Density-matrix bounds for H₂NBHBHNH₂ as it twists about B1–N1, (6e, 6o)

The model geometry is C2, with these bond lengths in Å: B1–N1, B2–N2 1.39; B1–B2 1.67; N1–H1, N2–H5 1.01; N1–H2, N2–H6 1.01; B1–H3, B2–H4 1.18. Angles: B2–B1–N1 123°, H3–B1–N1 114°, H1–N1–B1 124°, H2–N1–B1 124°. Dihedrals: N2–B2–B1–N1 91°, B2–B1–N1–H1 178°, H2–N1–B1–B2 0°, H4–B2–B1–N1 −90°, H3–B1–N1–H1 about −1°. From there the two halves turn rigidly about B1–N1, until the dihedral H1–N1–B1–B2 is θ = 0°, 30°, 60°, 90°, 120°, 150° and 180°. At each point H is the Coulomb Hamiltonian of 6 electrons in the 6 natural orbitals of a singlet CASSCF/6-31G solution, with 12 inner orbitals kept full. This finite model is defined by its integrals in double precision, and its lower bounds say nothing about the continuum.

Orbitals at 180° (main atomic weights):
1: σ(B1–N1); N1 2p 47%, B1 2p 27%
2: π(B2–N2); N2 2p 75%, B2 2p 17%
3: π(B1–N1); N1 2p 81%, B1 2p 17%
4: π*(B1–N1); B1 2p 55%, N1 2p 16%, non-valence 26%
5: mixed; B2 2p 44%, N2 2p 12%, non-valence 23%
6: σ*(B1–N1); B1 2p 31%, B1 2s 22%, N1 2p 16%, non-valence 12%

E(θ) is H's lowest singlet eigenvalue, in millihartree (mEh) from −161.768 hartree. The correlation energy will mean its depth below the restricted Hartree–Fock solution of H that is reached from Φ, the closed-shell determinant of these orbitals with most weight in that state. How do the lower bounds hold up along this path, and do MP2 or coupled cluster fall below them?

Energy bounds are rounded outwards (lower ones down, upper ones up), and MP2, CCSD and CCSD(T) energies towards E. The bounds' gaps, and the percentages that follow, come from the printed numbers.

⟨H⟩ is linear in the one- and two-electron density matrices (the moments), so its minimum under conditions that every state obeys is a lower bound, here certified in interval arithmetic. The minimizing moments are called the optimum. With annihilators a, occupations n = a†a and their total N, ⟨B†B⟩ ≥ 0 for any linear combination B of monomials aa (D), a†a† (Q) or a†a (G). For aaa (T1) or a†aa (T2), the three-electron terms cancel in ⟨B†B + BB†⟩ ≥ 0. The moments are spin-invariant, and obey the sum rules ⟨X(N − 6)⟩ = ⟨XS_z⟩ = 0 for X = 1 or a†a.

Full CI gives the trial state Ψ, which is numerically exact, so the gaps below are the lower bounds' own slack.
θ | natural occupations | weight of Φ | correlation energy | E ≤
0° | 1.98 1.98 1.97 0.03 0.02 0.02 | 0.97 | 57.3 | −57.234
30° | 1.98 1.98 1.97 0.03 0.02 0.02 | 0.97 | 56.2 | −42.811
60° | 1.99 1.98 1.98 0.02 0.02 0.01 | 0.97 | 52.2 | −9.377
90° | 1.99 1.99 1.98 0.02 0.01 0.01 | 0.98 | 48.1 | 11.937
120° | 1.98 1.98 1.98 0.02 0.02 0.01 | 0.97 | 52.9 | −13.668
150° | 1.98 1.98 1.97 0.03 0.02 0.02 | 0.97 | 56.4 | −45.867
180° | 1.98 1.98 1.97 0.03 0.02 0.02 | 0.97 | 57.3 | −57.266

Lower bounds, with each gap as a share of the correlation energy:
θ | DQ | DQG | DQG+T1 | DQG+T1+T2
0° | −155.1 (171%) | −57.952 (1.3%) | −57.572 (0.59%) | −57.281 (0.082%)
30° | −138.5 (170%) | −43.505 (1.2%) | −43.134 (0.57%) | −42.859 (0.085%)
60° | −97.0 (168%) | −9.957 (1.1%) | −9.642 (0.51%) | −9.425 (0.092%)
90° | −65.0 (160%) | 11.478 (0.95%) | 11.740 (0.41%) | 11.899 (0.079%)
120° | −102.5 (168%) | −14.255 (1.1%) | −13.944 (0.52%) | −13.717 (0.093%)
150° | −142.0 (170%) | −46.557 (1.2%) | −46.193 (0.58%) | −45.914 (0.083%)
180° | −155.1 (171%) | −57.984 (1.3%) | −57.604 (0.59%) | −57.313 (0.082%)
mean seconds | 0.08 | 0.2 | 0.3 | 1.8

Next is the DQG optimum, uncertified. An eigenvalue is the least value of a condition's mean square over B with coefficients of norm 1 (– if above −10⁻⁵).
θ | DQG gap | largest difference from Ψ's occupations | T1 eigenvalue | T2 eigenvalue | gap closed by T1
0° | 0.718 | 0.0011 | −0.00075 | −0.0012 | 53%
30° | 0.694 | 0.0011 | −0.00076 | −0.0012 | 53%
60° | 0.580 | 0.0007 | −0.00087 | −0.0013 | 54%
90° | 0.459 | 0.0007 | −0.00082 | −0.0013 | 57%
120° | 0.587 | 0.0008 | −0.00079 | −0.0012 | 53%
150° | 0.690 | 0.0010 | −0.00072 | −0.0012 | 53%
180° | 0.718 | 0.0011 | −0.00074 | −0.0012 | 53%

At 90°, Ψ has the leading weights |222000⟩ 0.976, |220200⟩ 0.0083, |112011⟩ 0.0034 (digits are occupations of that point's natural orbitals, in order). The DQG optimum violates T1, for example on orbitals 3 [π(B2–N2)], 4 [mixed], 5 [outer N1 p] and 6 [σ*(B1–N1)]. Take B₁ = a₅↑a₄↑a₃↓ and B₂ = a₆↑a₄↑a₃↓ (braces are anticommutators).
rounded mean of | Ψ | DQG
{B₁†, B₁} = n₃↓n₄↑n₅↑ + (1−n₃↓)(1−n₄↑)(1−n₅↑) = 1 − n₃↓ − n₄↑ − n₅↑ + n₃↓n₄↑ + n₃↓n₅↑ + n₄↑n₅↑ | 0.00063 | 0.00024
{B₂†, B₂} = n₃↓n₄↑n₆↑ + (1−n₃↓)(1−n₄↑)(1−n₆↑) | 0.00040 | 0.00017
{B₁†, B₂} = [n₃↓n₄↑ − (1−n₃↓)(1−n₄↑)]a†₅↑a₆↑ = −(1 − n₃↓ − n₄↑)a†₅↑a₆↑ | 0.00046 | 0.00047
In the last column the cross term's size exceeds the Cauchy–Schwarz limit √(0.00024×0.00017) = 0.00020. For B = B₁ − B₂, ⟨B†B + BB†⟩ = 0.00024 + 0.00017 − 2×0.00047 = −0.00053, against 0.00011 in Ψ. Alone, this 2×2 block, the better of two tried, gives E ≥ 11.486, closing 1.7% of the gap.

At 180°, Ψ has the leading weights |222000⟩ 0.968, |220200⟩ 0.0085, |202020⟩ 0.0074. The DQG optimum violates T1, for example on orbitals 1 [σ(B1–N1)], 3 [π(B1–N1)], 4 [π*(B1–N1)], 5 [mixed] and 6 [σ*(B1–N1)]. Take B₁ = a₅↑a₁↓a₁↑, B₂ = a₄↓a₃↑a₁↑ and B₃ = a₆↑a₁↓a₁↑.
rounded mean of | Ψ | DQG
{B₁†, B₁} = n₁↑n₁↓n₅↑ + (1−n₁↑)(1−n₁↓)(1−n₅↑) = 1 − n₁↑ − n₁↓ − n₅↑ + n₁↑n₁↓ + n₁↑n₅↑ + n₁↓n₅↑ | 0.01223 | 0.01182
{B₂†, B₂} = n₁↑n₃↑n₄↓ + (1−n₁↑)(1−n₃↑)(1−n₄↓) | 0.00280 | 0.00259
{B₃†, B₃} = n₁↑n₁↓n₆↑ + (1−n₁↑)(1−n₁↓)(1−n₆↑) | 0.00187 | 0.00133
{B₁†, B₂} = [n₁↑ + (1−n₁↑)]a†₁↓a†₅↑a₄↓a₃↑ = a†₁↓a†₅↑a₄↓a₃↑ | 0.00036 | 0.00042
{B₁†, B₃} = [n₁↑n₁↓ − (1−n₁↑)(1−n₁↓)]a†₅↑a₆↑ = −(1 − n₁↑ − n₁↓)a†₅↑a₆↑ | 0.00419 | 0.00401
{B₂†, B₃} = [n₁↑ + (1−n₁↑)]a†₃↑a†₄↓a₆↑a₁↓ = a†₃↑a†₄↓a₆↑a₁↓ | −0.00073 | −0.00084
For B = B₁ − B₂ − 3B₃, the last column gives ⟨B†B + BB†⟩ = 0.01182 + 0.00259 + 9×0.00133 − 2×0.00042 − 6×0.00401 − 6×0.00084 = −0.00356, against 0.00162 in Ψ. Alone, this 3×3 block gives E ≥ −57.968, closing 2.2% of the gap.

That optimum also violates T2, for example on orbitals 1 [σ(B1–N1)], 3 [π(B1–N1)], 4 [π*(B1–N1)], 5 [mixed] and 6 [σ*(B1–N1)]. Take B₁ = a†₄↓a₅↑a₁↑, B₂ = a†₁↓a₃↑a₁↑ and B₃ = a†₄↓a₆↑a₁↑.
rounded mean of | Ψ | DQG
{B₁†, B₁} = n₁↑(1−n₄↓)n₅↑ + (1−n₁↑)n₄↓(1−n₅↑) = n₄↓ − n₁↑n₄↓ + n₁↑n₅↑ − n₄↓n₅↑ | 0.01079 | 0.01056
{B₂†, B₂} = n₁↑(1−n₁↓)n₃↑ + (1−n₁↑)n₁↓(1−n₃↑) | 0.00247 | 0.00230
{B₃†, B₃} = n₁↑(1−n₄↓)n₆↑ + (1−n₁↑)n₄↓(1−n₆↑) | 0.00169 | 0.00131
{B₁†, B₂} = [n₁↑ + (1−n₁↑)]a†₁↓a†₅↑a₄↓a₃↑ = a†₁↓a†₅↑a₄↓a₃↑ | 0.00036 | 0.00042
{B₁†, B₃} = [n₁↑(1−n₄↓) − (1−n₁↑)n₄↓]a†₅↑a₆↑ = (n₁↑ − n₄↓)a†₅↑a₆↑ | 0.00366 | 0.00371
{B₂†, B₃} = [n₁↑ + (1−n₁↑)]a†₃↑a†₄↓a₆↑a₁↓ = a†₃↑a†₄↓a₆↑a₁↓ | −0.00073 | −0.00084
For B = B₁ − B₂ − 3B₃, the last column gives ⟨B†B + BB†⟩ = 0.01056 + 0.00230 + 9×0.00131 − 2×0.00042 − 6×0.00371 − 6×0.00084 = −0.00349, against 0.00141 in Ψ. Alone, this 3×3 block gives E ≥ −57.972, closing 1.7% of the gap.

MP2, CCSD (iterated from the CISD amplitudes) and CCSD(T) are floating-point values for the same H, on the restricted Hartree–Fock solution that Φ relaxes to.
θ | HOMO–LUMO gap (hartree) | MP2 | CCSD | CCSD(T)
0° | 0.96 | −44.2 | −57.098 | −57.156
30° | 0.95 | −30.0 | −42.685 | −42.738
60° | 0.97 | 2.7 | −9.299 | −9.324
90° | 0.96 | 23.2 | 11.978 | 11.969
120° | 0.98 | −1.5 | −13.589 | −13.614
150° | 0.98 | −33.0 | −45.742 | −45.794
180° | 0.96 | −44.2 | −57.130 | −57.188
All the values shown lie above the upper bounds, and so above E.

One point's lower bound and another's upper bound enclose E(90°) − E(180°), which the trial energies put at 69.203.
conditions | at least | at most | width over that
DQG | 11.478 − (−57.266) = 68.744 | 11.937 − (−57.984) = 69.921 | 1.7%
DQG+T1 | 11.740 − (−57.266) = 69.006 | 11.937 − (−57.604) = 69.541 | 0.77%
DQG+T1+T2 | 11.899 − (−57.266) = 69.165 | 11.937 − (−57.313) = 69.25 | 0.12%
Even the last rung cannot show that 180° is lower than 0°.